First stop band for sound in a laminate of three layers

Longitudinal waves cross an infinite laminate of period 1, obeying −(p u′)′ = λ w u with λ = (2πν)². Its layers have thicknesses d = 0.5, 0.3 and 0.2, moduli p = 1, 4 and 50, and densities w = 1.5, 1.5 and 1.5. Bound the frequencies ν₁ and ν₂ at the edges of the first gap.

Bounds are rounded outwards (lower ones down, upper ones up). Percentages come from the printed numbers, and those after “at least” are rounded down.

The edges are the two lowest antiperiodic eigenvalues λⱼ = 1/xⱼ, and by Hadamard's theorem the period's transfer matrix has (2 + tr T)/4 = Π(1 − λxⱼ). A layer with r = d/p, m = wd and φ² = λrm multiplies (u, pu′) by [[cos φ, r sin φ/φ], [−λm sin φ/φ, cos φ]]. The running product T is a power series with exact rational coefficients, shown here cut short and rounded:

through layer | r | m | T₁₁ | T₁₂ | T₂₁ | T₂₂
1 | 0.5 | 0.75 | 1 − 0.1875λ + 0.0058594λ² | 0.5 − 0.03125λ | −0.75λ + 0.046875λ² | 1 − 0.1875λ + 0.0058594λ²
2 | 0.075 | 0.45 | 1 − 0.260625λ + 0.012903λ² | 0.575 − 0.054172λ | −1.2λ + 0.14644λ² | 1 − 0.429375λ + 0.024399λ²
3 | 0.004 | 0.3 | 1 − 0.266025λ + 0.013646λ² | 0.579 − 0.056235λ | −1.5λ + 0.225405λ² | 1 − 0.602475λ + 0.040943λ²

The full, unrounded product has
(2 + tr T)/4 ≈ 1 − 0.217125 λ + 0.0136472 λ² − 0.000333810 λ³ + 4.32228×10⁻⁶ λ⁴ − 3.45152×10⁻⁸ λ⁵ + …

The xⱼ are the Green's operator's eigenvalues, all positive, and Newton's identities give its traces sₙ = Σ xⱼⁿ:
s₁ = Σr Σm/4 = 0.579×1.5/4 = 0.217125
s₂ ≈ 0.217125 s₁ − 0.0136472 × 2 ≈ 0.0198489
s₃ ≈ 0.217125 s₂ − 0.0136472 s₁ + 0.000333810 × 3 ≈ 0.00234797
s₄ ≈ 0.217125 s₃ − 0.0136472 s₂ + 0.000333810 s₁ − 4.32228×10⁻⁶ × 4 ≈ 0.000294110
s₅ ≈ 0.217125 s₄ − 0.0136472 s₃ + 0.000333810 s₂ − 4.32228×10⁻⁶ s₁ + 3.45152×10⁻⁸ × 5 ≈ 3.76753×10⁻⁵

Since x₁ ≤ s₁, ν₁ ≥ 0.341 (Lyapunov, Krein). The ratio sₙ/sₙ₋₁ bounds x₁ from below, being a weighted mean of the xⱼ. Likewise the roots of (s₃ − xs₂)(s₅ − xs₄) = (s₄ − xs₃)² are Ritz values, and bound x₁ and x₂ from below. From these s₂ to s₅, x² − 0.17627x + 0.0060339 ≈ 0, so x₁ ≥ 0.12977 and x₂ ≥ 0.0464. Each leaves less of s₅ for the other: x₁⁵ + x₂⁵ ≤ s₅, with x₂ ≤ x₁, gives x₁ ≤ 0.13024 and x₂ ≤ 0.0615. The exact traces confirm all four. Without rounding, in terms of ν = 1/(2π√x), and ending at other traces, against a true gap of about 0.2536 (uncertified, from the roots of 2 + tr T):

last trace | ν₁ | ν₂ | share of the gap proved
1 | ≥ 0.341 | ≥ 0.483 | none
2 | [0.424, 0.527] | ≥ 0.504 | none
3 | [0.436, 0.463] | ≥ 0.535 | 28.4%
4 | [0.4398, 0.4469] | [0.573, 1.071] | 49.7%
5 | [0.44102, 0.44181] | [0.642, 0.739] | 78.9%
6 | [0.441224, 0.441279] | [0.682, 0.702] | 94.9%
7 | [0.4412394, 0.4412431] | [0.6926, 0.6959] | 99.1%
8 | [0.4412404, 0.4412408] | [0.69448, 0.69502] | 99.9%
9 | [0.4412405, 0.4412406] | [0.694787, 0.694877] | 99.98%

Nine traces take 7 ms and forbid 0.4412406 < ν < 0.694787, a band 45% as wide as its central frequency. By their upper bounds, the two edges supply at least 59% and 24% of s₁, and 93% and 6.1% of s₃. The travel time is Σ√(rm) ≈ 0.612 + 0.184 + 0.0346, so Bragg's condition gives ν ≈ 0.602, inside the gap.